He₅⁹⁺ as a centred tetrahedron: a lower bound from the local energy of a combination of Slater functions

An electron moves around these fixed nuclei, with positions (x, y, z) in bohr:
  1: charge 2 at (0, 0, 0)
  2: charge 2 at (1.63, 0, 1.15)
  3: charge 2 at (0, 1.63, −1.15)
  4: charge 2 at (0, −1.63, −1.15)
  5: charge 2 at (−1.63, 0, 1.15)
E is the ground-state energy. In atomic units, without the constant repulsion between the nuclei, H = −∇²/2 + V, where V is the sum over the nuclei of −(charge)/(distance from the nucleus). Write Δ for ∇².
A variational calculation with many Gaussians gives E ≈ −6.036 (computed). The task is to prove a lower bound without a basis set.

Terms that are alike share a coefficient, and are written as sums:
  Σ is over all the nuclei
  Σ_A is over nucleus 1
  Σ_B is over nuclei 2, 3, 4 and 5
  Σ_K is over the pairs (1, 2), (1, 3), (1, 4) and (1, 5), 2.0 apart
Inside a sum, a is the electron's distance from the first nucleus and b from the second. So |∇a| = 1 and Δa = 2/a, and c = ∇a·∇b is the cosine of the angle between the directions to the two nuclei. Also r² = x² + y² + z².

For a positive function P, which may have cusps but no kink across a surface, the local energy of φ = P is
  W = Hφ/φ = V − ΔP/(2P).
For any state ψ, integration by parts gives ⟨ψ|H − W|ψ⟩ = ∫|∇ψ − ψ∇φ/φ|²/2 ≥ 0, so E ≥ inf W (Barta's inequality). If P is a linear combination of fixed functions, W ≥ a given bound is one linear constraint on the coefficients for each point, so the best bound comes from linear programs, and needs no integrals. Only a few constraints are active. Adding a multiple of f to P changes W at the rate ((V − W)f − Δf/2)/P. The sum of these rates, weighted by the active constraints' Lagrange multipliers, is the rate at which the best bound starts to change, so it gives the coefficient's sign. The exception is an f that outgrows P far away, as a negative coefficient would then make P negative. Limits are for ε → 0⁺. Where W diverges, the constraint is that its leading coefficient is not negative, and the rates are those of that coefficient. The rates use the printed coefficients. Multipliers and optimized values are only computed. The multipliers add up to 1, apart from those where W diverges, and negligible ones are left out. “Proved” means that P > 0 and W ≥ the bound were verified for all configurations by interval arithmetic on boxes, with 1/r as a coordinate far away, and with each pole bounded through its coefficient. Proved bounds are rounded down, and the gaps and their percentages come from the bounds and E as printed.

Far away, W tends to −k²/2 if P falls off as exp(−kr), so the bound can only approach E if k ≤ √(−2E) ≈ 3.47. Start with equal orbitals on all the nuclei, P = Σ(exp(−3.1a)). At a nucleus, W has a pole with coefficient 3.1/P minus the charge. For one nucleus of each kind:
  nucleus 1: P ≈ 1.008, coefficient 1.075
  nucleus 2: P ≈ 1.002, coefficient 1.094
No pole is negative, and E ≥ −8.2 is proved, which leaves a gap of 2.2 to the computed E. W is lowest at (0, 0.8, −0.6), 1.0 from nuclei 1 and 3, which is constraint (1).

Each new term comes from a scan of simple ones, with exponents and constants sized from the variational calculation. Every candidate in turn is added, with all the coefficients roughly optimized, and is set aside if that fails or makes them very large. One of the rest is picked by how close its bound comes to the computed E, with a penalty for a long formula. The other candidates shown are sampled afterwards, favouring those that gain, but leaving out any that beat it or nearly tie. Pairs of the candidates shown are tried too, though some may be skipped. A pair is kept only if it looks clearly better than those tried that include the term picked and have no tiny coefficient. The search also tries dropping a term that it added earlier. These tries are reported only when they are adopted.

Round 1. About 45 candidates are tried for a term βf, including these:
  f = Σ_K((b − a) exp(−3.1b)), Δf = Σ_K((−2/a + 2/b − 6.2(b − a)/b + 6.2(c − 1) + 9.61(b − a)) exp(−3.1b)).
  f = Σ_A(a exp(−3.1a)), Δf = Σ_A((2/a − 12.4 + 9.61a) exp(−3.1a)). It outgrows P far away, so β ≥ 0.
  f = Σ_K(exp(−0.62a − 2.48b)), Δf = Σ_K((−1.24/a − 4.96/b + 0.3844(17 + 8c)) exp(−0.62a − 2.48b)).
  f = Σ_B(exp(−3.1a)/(2 + a)), Δf = Σ_B((−6.2/(a(2 + a)) + 9.61/(2 + a) − 2/(a(2 + a)²) + 6.2/(2 + a)² + 2/(2 + a)³) exp(−3.1a)).
  f = Σ_K((a + b) exp(−1.55a − 1.55b)), Δf = Σ_K((2/a − 3.1(a + b)/a + 2/b − 3.1(a + b)/b − 6.2(1 + c) + 4.805(1 + c)(a + b)) exp(−1.55a − 1.55b)). It outgrows P far away, so β ≥ 0.
With all the coefficients optimized again:
  f | rate at (1) | best β | bound
  Σ_K((b − a) exp(−3.1b)) | 3.1 | 0.34 | −7.69
  Σ_A(a exp(−3.1a)) | 1.0 | 1.1 | −7.51
  Σ_K(exp(−0.62a − 2.48b)) | 1.5 | 3.5 | −7.63
  Σ_B(exp(−3.1a)/(2 + a)) | −0.14 | −1.4 | −7.90
  Σ_K((a + b) exp(−1.55a − 1.55b)) | 4.2 | 1.6 | −6.55
Keep Σ_K((a + b) exp(−1.55a − 1.55b)), so that P = Σ(exp(−3.1a)) + β Σ_K((a + b) exp(−1.55a − 1.55b)).
With β = 1.6, E ≥ −6.56 is proved, which leaves a gap of 0.52.
At the optimum, the active constraint is:
  (1) (0.36, 0, 0.25), 0.44 from nucleus 1: multiplier 1

Round 2. About 45 candidates are tried for a term γf, including these:
  f = Σ_B(a exp(−6a)), Δf = Σ_B((2/a − 24 + 36a) exp(−6a)).
  f = exp(−3.1√(0.5 + r²)), Δf = (9.61r²/(0.5 + r²) + 3.1r²/((0.5 + r²)√(0.5 + r²)) − 9.3/√(0.5 + r²)) exp(−3.1√(0.5 + r²)).
  f = exp(−3.1√(1 + r²)), Δf = (9.61r²/(1 + r²) + 3.1r²/((1 + r²)√(1 + r²)) − 9.3/√(1 + r²)) exp(−3.1√(1 + r²)).
  f = Σ_B(exp(−3.1a)/(2 + a)).
  f = Σ_K(ab exp(−1.55a − 1.55b)), Δf = Σ_K((2a/b + 2b/a − 3.1a(2 + c) − 3.1b(2 + c) + 2c + 4.805ab(1 + c)) exp(−1.55a − 1.55b)). It outgrows P far away, so γ ≥ 0.
  f = Σ_K(b² exp(−3.1a)), Δf = Σ_K((6 − 6.2b²/a + 9.61b² − 12.4bc) exp(−3.1a)). It outgrows P far away, so γ ≥ 0.
With all the coefficients optimized again:
  f | rate at (1) | best γ | bound
  Σ_B(a exp(−6a)) | −0.0031 | −2.4 | −6.55
  exp(−3.1√(0.5 + r²)) | 0.20 | 1.8 | −6.26
  exp(−3.1√(1 + r²)) | 0.065 | 3.7 | −6.34
  Σ_B(exp(−3.1a)/(2 + a)) | −0.028 | −1.2 | −6.52
  Σ_K(ab exp(−1.55a − 1.55b)) | −0.16 | no gain (meaning under about 1% of what is left to gain)
  Σ_K(b² exp(−3.1a)) | 1.1 | 0.54 | −6.48
Keep exp(−3.1√(0.5 + r²)), so that P = Σ(exp(−3.1a)) + β Σ_K((a + b) exp(−1.55a − 1.55b)) + γ exp(−3.1√(0.5 + r²)).
With γ = 1.8 and β = 1.4, E ≥ −6.27 is proved, which leaves a gap of 0.23.
At the optimum, the active constraints are:
  (1) (0.6, 0, 0.5), 0.78 from nucleus 1: multiplier 0.68
  (2) (0.2, 0, 0.1), 0.22 from nucleus 1: multiplier 0.32

Round 3. So far k = 3.1. Try other values in P = Σ(exp(−ka)) + β Σ_K((a + b) exp(−0.5ka − 0.5kb)) + γ exp(−k√(0.5 + r²)), optimizing the coefficients for each:
  k = 2.5: −6.496
  k = 2.7: −6.426
  k = 3: −6.305
  k = 3.1: −6.264
  k = 3.2: −6.249
  k = 3.4: −6.531
Keep k = 3.2, so that P = Σ(exp(−3.2a)) + β Σ_K((a + b) exp(−1.6a − 1.6b)) + γ exp(−3.2√(0.5 + r²)).
With γ = 2 and β = 1.77, E ≥ −6.26 is proved, which leaves a gap of 0.22.
At the optimum, the active constraints are:
  (1) (0, 0.8, 0.5), 0.94 from nucleus 1: multiplier 0.74
  (2) (0.2, 0, 0.1), 0.22 from nucleus 1: multiplier 0.26

Round 4. About 40 candidates are tried for a term δf, including these:
  f = Σ_B(a exp(−10a)), Δf = Σ_B((2/a − 40 + 100a) exp(−10a)).
  f = Σ_B(a exp(−6a)).
  f = Σ_K(b² exp(−3.2a)), Δf = Σ_K((6 − 6.4b²/a + 10.24b² − 12.8bc) exp(−3.2a)). It outgrows P far away, so δ ≥ 0.
  f = Σ_K((a − b) exp(−3.2a)), Δf = Σ_K((2/a − 2/b − 12.8 + 6.4b/a + 10.24a − 10.24b + 6.4c) exp(−3.2a)).
With all the coefficients optimized again:
  f | rates at (1), (2) | weighted sum | best δ | bound
  Σ_B(a exp(−10a)) | −0.0000048, −0.0000017 | −0.0000040 | no gain
  Σ_B(a exp(−6a)) | −0.0027, −0.0011 | −0.0023 | −1.9 | −6.245
  Σ_K(b² exp(−3.2a)) | −2.8, 15 | 1.8 | 0.45 | −6.160
  Σ_K((a − b) exp(−3.2a)) | 2.3, −9.3 | −0.72 | −0.78 | −6.190
Keep Σ_K(b² exp(−3.2a)), so that P = Σ(exp(−3.2a)) + β Σ_K((a + b) exp(−1.6a − 1.6b)) + γ exp(−3.2√(0.5 + r²)) + δ Σ_K(b² exp(−3.2a)).
With δ = 0.44, γ = 18 and β = 11, E ≥ −6.164 is proved, which leaves a gap of 0.13.
At the optimum, the active constraints are:
  (1) (0.8, 0, −0.5), 0.94 from nucleus 1: multiplier 0.751
  (2) (0.2, 0, 0.1), 0.22 from nucleus 1: multiplier 0.24
  (3) (0, 1.48, −1.05), 0.18 from nucleus 3: multiplier 0.009

Round 5. About 35 candidates are tried for a term ηf, including these:
  f = Σ_K((a − b) exp(−3.2a)).
  f = Σ_B(a exp(−6a)).
  f = exp(−3.2√(1 + r²)), Δf = (10.24r²/(1 + r²) + 3.2r²/((1 + r²)√(1 + r²)) − 9.6/√(1 + r²)) exp(−3.2√(1 + r²)).
  f = Σ_B(a exp(−10a)).
The rates are left out, because not all their weighted sums are reliable.
With all the coefficients optimized again:
  f | best η | bound
  Σ_K((a − b) exp(−3.2a)) | 1.1 | −6.104
  Σ_B(a exp(−6a)) | no gain
  exp(−3.2√(1 + r²)) | 22 | −6.143
  Σ_B(a exp(−10a)) | no gain
Keep Σ_K((a − b) exp(−3.2a)), so that P = Σ(exp(−3.2a)) + β Σ_K((a + b) exp(−1.6a − 1.6b)) + γ exp(−3.2√(0.5 + r²)) + δ Σ_K(b² exp(−3.2a)) + η Σ_K((a − b) exp(−3.2a)).
With η = 1.1, δ = 0.9, γ = 4.3 and β = 5.7, E ≥ −6.106 is proved, which leaves a gap of 0.070.
At the optimum, the active constraints are:
  (1) (0.7, 0, −0.5), 0.86 from nucleus 1: multiplier 0.5
  (2) (0.2, 0, −0.2), 0.28 from nucleus 1: multiplier 0.33
  (3) (0, 1.26, −0.89), 0.45 from nucleus 3: multiplier 0.17

Round 6. About 35 candidates are tried for a term ζf, including these:
  f = Σ_K(exp(−0.64a − 2.56b)), Δf = Σ_K((−1.28/a − 5.12/b + 0.4096(17 + 8c)) exp(−0.64a − 2.56b)).
  f = Σ_K(exp(−1.6a − 1.6b)/(a + b)), Δf = Σ_K((−3.2/(a(a + b)) − 3.2/(b(a + b)) + 5.12(1 + c)/(a + b) − 2/(a(a + b)²) − 2/(b(a + b)²) + 6.4(1 + c)/(a + b)² + 4(1 + c)/(a + b)³) exp(−1.6a − 1.6b)).
  f = Σ_K(exp(−1.6a − 3.2b)), Δf = Σ_K((−3.2/a − 6.4/b + 2.56(5 + 4c)) exp(−1.6a − 3.2b)).
  f = Σ_K(exp(−3.2a − 1.6b)), Δf = Σ_K((−6.4/a − 3.2/b + 2.56(5 + 4c)) exp(−3.2a − 1.6b)).
  f = Σ_K(a exp(−3.2b)), Δf = Σ_K((2/a − 6.4a/b + 10.24a − 6.4c) exp(−3.2b)).
  f = Σ_A(exp(−10a)), Δf = Σ_A((100 − 20/a) exp(−10a)).
With all the coefficients optimized again:
  f | rates at (1), (2), (3) | weighted sum | best ζ | bound
  Σ_K(exp(−0.64a − 2.56b)) | −0.015, −0.020, 0.32 | 0.040 | 0.96 | −6.0787
  Σ_K(exp(−1.6a − 1.6b)/(a + b)) | −0.012, −0.0082, 0.092 | 0.0069 | 2.6 | −6.0881
  Σ_K(exp(−1.6a − 3.2b)) | −0.0041, −0.0033, 0.11 | 0.016 | 1.9 | −6.0794
  Σ_K(exp(−3.2a − 1.6b)) | −0.018, 0.011, 0.0078 | −0.0040 | −0.82 | −6.1018
  Σ_K(a exp(−3.2b)) | −0.018, −0.0089, −0.87 | −0.16 | −0.051 | −6.0956
  Σ_A(exp(−10a)) | −0.0046, −0.23, −0.0000097 | −0.078 | −0.095 | −6.0968
Keep Σ_K(exp(−0.64a − 2.56b)), so that P = Σ(exp(−3.2a)) + β Σ_K((a + b) exp(−1.6a − 1.6b)) + γ exp(−3.2√(0.5 + r²)) + δ Σ_K(b² exp(−3.2a)) + η Σ_K((a − b) exp(−3.2a)) + ζ Σ_K(exp(−0.64a − 2.56b)).
With ζ = 0.96, η = 2.3, δ = 1.72, γ = 1.4 and β = 6.4, E ≥ −6.081 is proved, which leaves a gap of 0.045.
At the optimum, the active constraints are:
  (1) (0, 0.7, 0.5), 0.86 from nucleus 1: multiplier 0.4
  (2) (0.2, 0, −0.2), 0.28 from nucleus 1: multiplier 0.28
  (3) (0, 2.4, −1.7), 0.95 from nucleus 3: multiplier 0.22
  (4) (1.2, 0, 0.8), 0.55 from nucleus 2: multiplier 0.1

Round 7. About 30 candidates are tried for a term κf, including these:
  f = Σ_K(exp(−3.2a − 1.6b)).
  f = Σ_K(exp(−1.6a − 3.2b)).
  f = Σ_K((a − b)² exp(−1.6a − 1.6b)), Δf = Σ_K((4(a − b)/a − 3.2(a − b)²/a − 4(a − b)/b − 3.2(a − b)²/b + 4(1 − c) + 5.12(1 + c)(a − b)²) exp(−1.6a − 1.6b)).
  f = Σ_B(exp(−6a)), Δf = Σ_B((36 − 12/a) exp(−6a)).
  f = Σ_K(ab exp(−1.6a − 1.6b)), Δf = Σ_K((2a/b + 2b/a − 3.2a(2 + c) − 3.2b(2 + c) + 2c + 5.12ab(1 + c)) exp(−1.6a − 1.6b)).
  f = Σ_K(exp(−3.2b)/(2 + a)), Δf = Σ_K((−6.4/(b(2 + a)) + 10.24/(2 + a) − 2/(a(2 + a)²) + 6.4c/(2 + a)² + 2/(2 + a)³) exp(−3.2b)).
With all the coefficients optimized again:
  f | rates at (1), (2), (3), (4) | weighted sum | best κ | bound
  Σ_K(exp(−3.2a − 1.6b)) | −0.013, 0.0077, −0.0011, 0.0069 | −0.0026 | −1.1 | −6.077
  Σ_K(exp(−1.6a − 3.2b)) | −0.00300, −0.00237, −0.0212, 0.0619 | −0.00034 | −4.1 | −6.078
  Σ_K((a − b)² exp(−1.6a − 1.6b)) | −0.022, 0.070, −0.025, −0.0083 | 0.0045 | 0.40 | −6.077
  Σ_B(exp(−6a)) | −0.00025, −0.000090, −0.28, −0.24 | −0.086 | −0.14 | −6.068
  Σ_K(ab exp(−1.6a − 1.6b)) | 0.030, −0.062, 0.081, −0.0058 | 0.012 | 0.85 | −6.075
  Σ_K(exp(−3.2b)/(2 + a)) | −0.0040, −0.0032, −0.045, 0.026 | −0.0098 | −3.3 | −6.058
Keep Σ_K(exp(−3.2b)/(2 + a)), so that P = Σ(exp(−3.2a)) + β Σ_K((a + b) exp(−1.6a − 1.6b)) + γ exp(−3.2√(0.5 + r²)) + δ Σ_K(b² exp(−3.2a)) + η Σ_K((a − b) exp(−3.2a)) + ζ Σ_K(exp(−0.64a − 2.56b)) + κ Σ_K(exp(−3.2b)/(2 + a)).
With κ = −3.3, ζ = 2.68, η = 3, δ = 2.116, γ = −3.16 and β = 4.88, E ≥ −6.059 is proved, which leaves a gap of 0.023.
The search went further, but those steps are left out, as each gained little or was not proved.

In all, P = Σ(exp(−3.2a)) + 4.88 Σ_K((a + b) exp(−1.6a − 1.6b)) − 3.16 exp(−3.2√(0.5 + r²)) + 2.116 Σ_K(b² exp(−3.2a)) + 3 Σ_K((a − b) exp(−3.2a)) + 2.68 Σ_K(exp(−0.64a − 2.56b)) − 3.3 Σ_K(exp(−3.2b)/(2 + a))
gives E ≥ −6.059. The gap is 0.38% of the binding energy, −E.